Pairing of 41 active electrons in Hückel levels of a truncated icosahedron: quasi-spin bounds

Above a frozen core, the model keeps five levels (g_u, g_g+h_g, h_u, t_1u, t_1g) at ε = 0, 0.56, 0.94, 1.7, 1.94 (in model units), with room for 4, 9, 5, 3, 3 time-reversed pairs. Of the 41 electrons, one in h_u stays unpaired (seniority 1), and its fixed energy 0.94 is left out. With p_j pairs in level j, and S₊ = Σ S_j₊ creating a pair in any state,
H = 1.12 p₂ + 1.88 p₃ + 3.4 p₄ + 3.88 p₅ − G S₊S₋, G = 0.15.
Bound the lowest energy E in this sector.

Bounds are rounded outwards (lower ones down, upper ones up), and the terms that go into them to the safe side. Gaps come from the printed numbers, unless stated otherwise.

Blocking leaves Ω = 4, 9, 4, 3, 3 places for 20 pairs. The levels are quasi-spins 2, 9/2, 2, 3/2, 3/2, with S_j₊S_j₋ = p_j(Ω_j − p_j + 1). The Fermi sea p = (4, 9, 4, 3, 0) gives E ≤ 27.8 − 0.15·(4·1 + 9·1 + 4·1 + 3·1) = 24.8. The total quasi-spin is ≤ 23/2, so its Casimir gives S₊S₋ ≤ 20·4 = 80 and E ≥ 27.8 − 0.15·80 = 15.8. The state φ that attains 80 fills each level to 20/23, and has energy (20/23)·39.44 − 12 ≤ 22.30.

Hole pairs as bosons. The full levels have Σ 2ε_jΩ_j = 39.44, and S₊S₋ = S₋S₊ + 17. Since Ω_j − p_j ≥ S_j₋S_j₊/Ω_j, Cauchy–Schwarz shows that each of the 3 missing pairs takes away at most z, for any z > 3.88 with G Σ Ω_j/(z − 2ε_j) ≤ 1. At z = 5.7 that sum is 0.15·(4/5.7 + 9/4.58 + 4/3.82 + 3/2.3 + 3/1.82) < 1, so E ≥ 39.44 − 2.55 − 3·5.7 ≥ 19.79.

Cauchy–Schwarz. Here the hole ordering S₊S₋ = S₋S₊ + 17 does better. With weights w = 0.107, 0.302, 0.162, 0.205, 0.224 of sum 1, S₋S₊ ≤ Σ S_j₋S_j₊/w_j, so H ≥ Σ f_j(p_j) − 2.55 with convex f_j:
f₁ = −(0.15/0.107)(p + 1)(4 − p), increments −2.80, 0, 2.80, 5.61
f₂ = 1.12 p − (0.15/0.302)(p + 1)(9 − p), increments −2.36, −1.36, −0.37, 0.62, …, 5.59
f₃ = 1.88 p − (0.15/0.162)(p + 1)(4 − p), increments 0.03, 1.88, 3.73, 5.58
f₄ = 3.4 p − (0.15/0.205)(p + 1)(3 − p), increments 2.67, 4.13, 5.60
f₅ = 3.88 p − (0.15/0.224)(p + 1)(3 − p), increments 3.21, 4.55, 5.89
The 20 smallest increments end at 5.59 (next: 5.60) and give p = (3, 9, 4, 2, 2), so E ≥ −5.608 + 10.08 + 7.52 + 4.604 + 5.751 − 2.55 ≥ 19.79.

Two-level pieces. Write H as a sum of four pieces, each with one step of the spectrum and a share of G, so that E is at least the sum of their minima. With q pairs above level k, a piece is tridiagonal in q, for two quasi-spins that Perron–Frobenius makes maximal.
k | piece | quasi-spins | q | lowest ≥
1 | 1.12 q − 0.0045 S₊S₋ | 2, 19/2 | 16 to 19 | 17.610
2 | 0.76 q − 0.036 S₊S₋ | 13/2, 5 | 7 to 10 | 3.277
3 | 1.52 q − 0.084 S₊S₋ | 17/2, 3 | 3 to 6 | 0.419
4 | 0.48 q − 0.0255 S₊S₋ | 10, 3/2 | 0 to 3 | −0.985
Piece 1 has diagonal (17.614, 18.7835, 19.971, 21.1765) and off-diagonal −0.0045·(√204, √216, √114). Shifted by −17.610, its pivots are 0.00400, 0.141, 2.33, 3.6 > 0.
Piece 2 has diagonal (3.844, 4.352, 5.004, 5.8) and off-diagonal −0.036·(√312, √432, √330). Shifted by −3.277, its pivots are 0.567, 0.362, 0.180, 0.14 > 0.
Piece 3 has diagonal (2.124, 2.384, 2.98, 3.912) and off-diagonal −0.084·(√204, √320, √270). Shifted by −0.419, its pivots are 1.71, 1.12, 0.546, 0.0061 > 0.
Summing all four, E ≥ 20.32.

Barta. No off-diagonal element of H is positive, so E is at least the least local energy Hψ/ψ of any ψ > 0. With the amplitude Π x_j^p_j on each placement of the 20 pairs, Hψ/ψ = Σ 2ε_j p_j − G[20 + (Σ p_j/x_j)(Σ (Ω_j − p_j) x_j)]. For x = 1, 0.804, 0.67, 0.404, 0.319, the five lowest of the 35 fillings p and the highest are
(4, 9, 4, 0, 3): 29.24 − 0.15·(20 + 30.5686·1.212) ≥ 20.682
(4, 6, 4, 3, 3): 36.08 − 0.15·(20 + 34.263·2.412) ≥ 20.683
(1, 9, 4, 3, 3): 39.44 − 0.15·(20 + 34.9944·3) ≥ 20.692
(4, 9, 1, 3, 3): 33.8 − 0.15·(20 + 33.5167·2.01) ≥ 20.694
(4, 9, 4, 3, 0): 27.8 − 0.15·(20 + 28.59·0.957) ≥ 20.695
(3, 9, 4, 3, 1): 31.68 − 0.15·(20 + 30.7248·1.638) ≥ 21.130
So E ≥ 20.682.

The projected BCS state (S₁₊ + 0.79 S₂₊ + 0.65 S₃₊ + 0.38 S₄₊ + 0.31 S₅₊)²⁰|blocked⟩/20! has a squared norm of about 8.04×10⁻⁵, the t²⁰ coefficient of (1 + t)⁴ (1 + 0.6241 t)⁹ (1 + 0.4225 t)⁴ (1 + 0.1444 t)³ (1 + 0.0961 t)³. It has ⟨p⟩ ≈ 3.83, 8.38, 3.60, 2.23, 1.95 and, from unrounded values, Σ 2ε_j⟨p_j⟩ ≤ 31.33146 and ⟨S₊S₋⟩ ≥ 69.79306, so E ≤ 31.33146 − 0.15·69.79306 ≤ 20.8626. Barta's least and greatest local energies Hψ/ψ for a converged ψ > 0 (35 components, 20 ms) give 20.8609 ≤ E ≤ 20.8610, with ⟨p⟩ ≈ 3.82, 8.38, 3.60, 2.24, 1.95. That upper bound is a gain of 3.939 on the sea, of which this projected state misses 0.041%.

The column G = 0.15 gives the gap from each lower bound above to 20.8610, as a share of that gain. The other two use their own gains, and retuned, unrounded bounds.
method | G = 0.0375 | G = 0.15 | G = 0.6 | time
Casimir | 2008% | 128% | 21% | <1 ms
bosons | 313% | 27% | 12% | 80 ms
Cauchy–Schwarz | 16% | 27% | 12% | 70 ms
two-level pieces | 246% | 14% | 0.67% | 40 ms
Barta | 102% | 4.5% | 0.12% | 20 ms